Six strictly correlated electrons in a power-law dot

In the continuous plane, six electrons have a density ρ ∝ (1 + r²/4)⁻⁴. Pairs at distance d repel with w = 1/d. V is the least mean repulsion of any plan, a joint distribution of the 6 positions with density ρ.

Bounds on V are rounded outwards (lower ones down, upper ones up), and percentages come from the printed numbers.

A first bound uses only ∫r²ρ = 6·2 = 12. As Σ_{i<j} d² = 6Σ|r_i|² − |Σr_i|², the mean d² of the 15 pairs is at most (2/5)·12 = 4.8, and since w is falling and convex in d², V is at least 15 times w at that d²: V ≥ 6.84.

Upper bounds. The mean number N(r) within r is 1, 2, … at r = 0.501, 0.761, 1.02, 1.33, 1.81. Cut ρ into 2400 thin annuli of equal weight, deal them into 400 equally likely configurations, optimize each one's angles and rotate it at random. Placing electrons at N(r) = t, 1 + t, 2 + t, … for 0 < t < 1 gives V ≤ 9.4798, the zigzag t, 2 − t, 2 + t, 4 − t, 4 + t, … gives 9.3862, and annealing the deal gives 9.3637 (5 s).

Lower bounds. Suppose w ≥ g = u(r) + u(r′) + Σ_{l≤L} K_l(r, r′) cos lθ at all radii and mutual angles θ, where each kernel K_l is positive semidefinite. Summed over all pairs and self-pairs, its term is a sum of squared multipole moments, which average at least those of ρ (zero for l > 0). So V ≥ 5∫ρu + ½∬ρρK₀ − ½Σ∫ρK_l(r, r). A semidefinite program finds g in 18 radial splines, and interval arithmetic checks it everywhere, lowering it slightly where needed. Gaps to the best plan are relative to its repulsion:
L | unknowns | V ≥ | gap | time | g at r = r′ = 1
0 | 171 | 7.5657 | 19% | 5 s | 0.500
1 | 342 | 9.0647 | 3.2% | 9 s | 0.696 + 0.253 cos θ
2 | 513 | 9.3466 | 0.18% | 11 s | 0.792 + 0.378 cos θ + 0.086 cos 2θ
3 | 684 | 9.3599 | 0.041% | 12 s | 0.826 + 0.425 cos θ + 0.120 cos 2θ + 0.020 cos 3θ
4 | 855 | no gain | 0.041% | 15 s | 0.826 + 0.425 cos θ + 0.119 cos 2θ + 0.020 cos 3θ
Terms of g under 0.0005 in size are left out.

So 9.3599 ≤ V ≤ 9.3637. What follows is uncertified.

The bound's derivative approximates the Kantorovich potential v = δV/δρ; a trap −v would balance the repulsion. The last three columns are averages over the best plan, for an electron at r and for the count within r:
r | N(r) | ρ | v − v(2.9) | r² × outward force | distance to nearest neighbour | count's variance
0.21 | 0.19 | 1.4 | 3.46 | 0.04 | 0.97 | 0.16
0.38 | 0.61 | 1.2 | 3.27 | 0.20 | 0.94 | 0.24
0.54 | 1.14 | 1.1 | 3.01 | 0.50 | 0.95 | 0.20
0.68 | 1.68 | 0.92 | 2.75 | 0.87 | 0.97 | 0.51
0.81 | 2.20 | 0.78 | 2.50 | 1.26 | 0.98 | 0.54
0.95 | 2.74 | 0.63 | 2.23 | 1.73 | 1.0 | 0.23
1.1 | 3.28 | 0.50 | 1.95 | 2.23 | 1.1 | 0.26
1.3 | 3.92 | 0.35 | 1.60 | 2.81 | 1.1 | 0.59
1.5 | 4.43 | 0.24 | 1.29 | 3.28 | 1.3 | 0.49
1.7 | 4.83 | 0.16 | 1.02 | 3.66 | 1.4 | 0.20
2.1 | 5.35 | 0.073 | 0.582 | 4.21 | 1.6 | 0.23
2.9 | 5.80 | 0.015 | 0 | 4.71 | 2.4 | 0.16

How closely the rounded series for g follow w at r = r′ = 1 (rounded and not yet lowered, they can slightly exceed it):
θ | w | L = 1 | L = 2 | L = 4
15° | 3.831 | 0.940 | 1.232 | 1.354
30° | 1.932 | 0.915 | 1.162 | 1.254
45° | 1.307 | 0.875 | 1.059 | 1.112
60° | 1.000 | 0.823 | 0.938 | 0.959
75° | 0.821 | 0.761 | 0.815 | 0.819
90° | 0.707 | 0.696 | 0.706 | 0.707
105° | 0.630 | 0.631 | 0.620 | 0.627
120° | 0.577 | 0.570 | 0.560 | 0.574
150° | 0.518 | 0.477 | 0.508 | 0.517
180° | 0.500 | 0.443 | 0.500 | 0.500

Each program's dual is a relaxed pair distribution. In any plan 6 + 2⟨Σ_{i<j} cos lθ⟩ is a mean square, but these distributions need to keep it nonnegative only for l ≤ L:
l | L = 1 | L = 2 | L = 4 | plan
1 | 0.5 | 0.2 | 0.1 | 0.0008
2 | −17 | 1.9 | 2.2 | 2.5
3 | 20 | −5 | 0.2 | 0.008
4 | 19 | 22 | 14 | 12
5 | −7 | −1.0 | 5 | 0.04
6 | 4 | 11 | 10 | 12

Some of the plan's configurations, as radii and angles from the outermost, with their repulsion before rounding:
3.4 at 0°, 1.2 at 137°, 1.2 at 229°, 0.89 at 50°, 0.87 at 316°, 0.15 at 178°: repulsion 9.08
2.6 at 0°, 1.3 at 135°, 1.3 at 232°, 0.80 at 52°, 0.76 at 314°, 0.26 at 179°: repulsion 9.35
2.2 at 0°, 1.4 at 132°, 1.4 at 233°, 0.74 at 53°, 0.71 at 311°, 0.34 at 180°: repulsion 9.48
2.0 at 0°, 1.6 at 140°, 1.3 at 244°, 0.78 at 65°, 0.59 at 319°, 0.41 at 178°: repulsion 9.53
2.0 at 0°, 1.9 at 175°, 1.0 at 268°, 0.99 at 88°, 0.47 at 355°, 0.44 at 180°: repulsion 9.48